A donor with three different masses

The masses along x, y and z are 1, 5/3 and 2.5. In effective atomic units H = ½p_x² + 0.3p_y² + 0.2p_z² − 1/r. Enclose E, the lowest level with even parity under x → −x, even parity under y → −y and even parity under z → −z, in the 3D continuum.

Bounds are rounded outwards (lower ones down, upper ones up). Gaps and percentages come from the printed numbers.

Lowering every inverse mass to 0.4 leaves a Coulomb level with n = 1, so E ≥ −1/(2·0.4·1²) ≥ −1.2500. The kinetic energy contains 0.2(p_x² + p_y² + p_z²) and 0.1(p_x² + p_y²). Each can take part of the charge, as a Coulomb problem in 3 and 2 dimensions with n ≥ 1 and 1/2. Shares in the ratio 0.4 : 0.05 give E ≥ −1/0.9 ≥ −1.1112. From above, the trial function e^(−λr) with nℓ, abs(m) = 1s, 0 has ⟨H⟩ = (1/3)λ² − λ, and λ = 1.5 gives E ≤ −0.75.

To prove E ≥ ε, show that H − ε has no negative eigenvalue. For a share t of the kinetic energy, write H − ε = [t(p² + λ²)/2 − 1/r] + W. The bracket is diagonal in the Sturmians, which are Coulomb functions with the common exponent λ and ⟨1/r⟩ = 1. Its entries are tλn − 1, with n = radial nodes + ℓ + 1, so only the first few are negative. W is a sum of squares ‖Xψ‖². Projecting each Xψ on a few Sturmians can only lower it, and leaves a finite matrix (Bazley–Fox).

Take t = 0.4, λ = 2.05 and ε = −0.8406, so that W = 0.3p_x² + 0.1p_y² + 0.0001. Drop the last term, which is positive. Let c₁ to c₈ be ψ's coefficients on (nℓ, abs(m)) = (1s, 0), (2s, 0), (3s, 0), (3d, 2), (3d, 0), (4s, 0), (4d, 2), (4d, 0). The bracket is nonnegative on all others, and on these it gives
  −0.18c₁² + 0.64c₂² + 1.46c₃² + 1.46c₄² + 1.46c₅² + 2.28c₆² + 2.28c₇² + 2.28c₈².
Projected on n ≤ 3, the term in p_x² adds
  0.1845(c₁ + (√2/3)c₂ − (√3/3)c₃ − √2 c₄ + (√6/3)c₅ − (1/3)c₆ − (√3/3)c₇ + (1/3)c₈)²
  + 0.2050(c₂ − (√2/2)c₆ − (√6/2)c₇ + (√2/2)c₈)².
The term in p_y² adds
  0.06150(c₁ + (√2/3)c₂ − (√3/3)c₃ + √2 c₄ + (√6/3)c₅ − (1/3)c₆ + (√3/3)c₇ + (1/3)c₈)²
  + 0.06833(c₂ − (√2/2)c₆ + (√6/2)c₇ + (√2/2)c₈)².
The sum has the diagonal 0.0660, 0.968, 1.54, 1.95, 1.62, 2.44, 2.77, 2.44. Eliminating c₈ down to c₁ gives the pivots 2.44, 2.76, 2.43, 1.62, 1.92, 1.53, 0.909, 0.0081. With no negative pivots, E ≥ −0.8406.

Now every square is projected on n ≤ N + 1 and ℓ ≤ max ℓ + 1. The upper bound is Rayleigh–Ritz's on n ≤ N, with its own λ, and both are checked in interval arithmetic.
N | max ℓ | functions | λ | t | lower | upper | gap/binding | seconds, given λ
1 | 0 | 1 | 2.1 | 0.39 | −0.860 | −0.750 | 0.14 | 0.02
2 | 1 | 2 | 2 | 0.39 | −0.833 | −0.750 | 0.11 | 0.02
3 | 2 | 5 | 2 | 0.39 | −0.807 | −0.7852 | 0.028 | 0.02
5 | 4 | 14 | 2 | 0.39 | −0.7947 | −0.78830 | 0.0081 | 0.02
7 | 6 | 30 | 2 | 0.39 | −0.7915 | −0.78871 | 0.0035 | 0.03
10 | 9 | 70 | 2 | 0.39 | −0.7899 | −0.78879 | 0.0014 | 0.03
14 | 10 | 154 | 2 | 0.39 | −0.78928 | −0.788830 | 5.7e-4 | 0.07
20 | 12 | 336 | 2 | 0.39 | −0.78901 | −0.788836 | 2.2e-4 | 0.2
28 | 15 | 672 | 2 | 0.39 | −0.788902 | −0.788837 | 8.2e-5 | 0.8
The binding energy obeys 0.788837 ≤ −E ≤ 0.788902, and relative gaps use its lower end. The earlier lower bounds fall short of the best upper one by 58% (heaviest mass), 41% (split charge) and 6.6% (the worked projection).

At N = 14 and ε = −0.78928, W = 0.305p_x² + 0.105p_y² + 0.005p_z² + 0.00928. Without the term in p_x², the bound is −1.10; without p_y², the bound is −0.91; without p_z², the bound is −0.7952.

Keeping only the lowest angular momenta, at N = 14 and the same λ, with t searched afresh:
max ℓ | its weight in ψ at N = 28 (uncertified) | lower | upper
0 | 0.9765 | −0.801 | −0.749
2 | 0.0229 | −0.78961 | −0.7874
4 | 5.0e-4 | −0.78929 | −0.78878
6 | 1.3e-5 | −0.78928 | −0.788828
8 | 3.7e-7 | −0.78928 | −0.788830

The best Ritz function's moments (uncertified), with the first trial's in brackets, are ⟨1/r⟩ ≈ 1.58 (1.50), ⟨x²⟩ ≈ 0.570 (0.444), ⟨y²⟩ ≈ 0.384 (0.444), ⟨z²⟩ ≈ 0.282 (0.444), ⟨p_x²⟩ ≈ 0.597 (0.750), ⟨p_y²⟩ ≈ 0.865 (0.750) and ⟨p_z²⟩ ≈ 1.15 (0.750).

Other levels, bounded the same way:
sector | level | lower | upper | level − E ≥ | ≤
even in x, even in y, odd in z | 1 | −0.23421 | −0.23419 | 0.55462 | 0.55472
even in x, odd in y, even in z | 1 | −0.20092 | −0.20089 | 0.58791 | 0.58802
even in x, odd in y, odd in z | 1 | −0.10043 | −0.10041 | 0.68840 | 0.68850

Varying the mass along z:
mass along z | binding at least | at most
0.75 | 0.53048 | 0.53055
1.75 | 0.70793 | 0.70799
2.5 | 0.78883 | 0.78891
3.5 | 0.86758 | 0.86774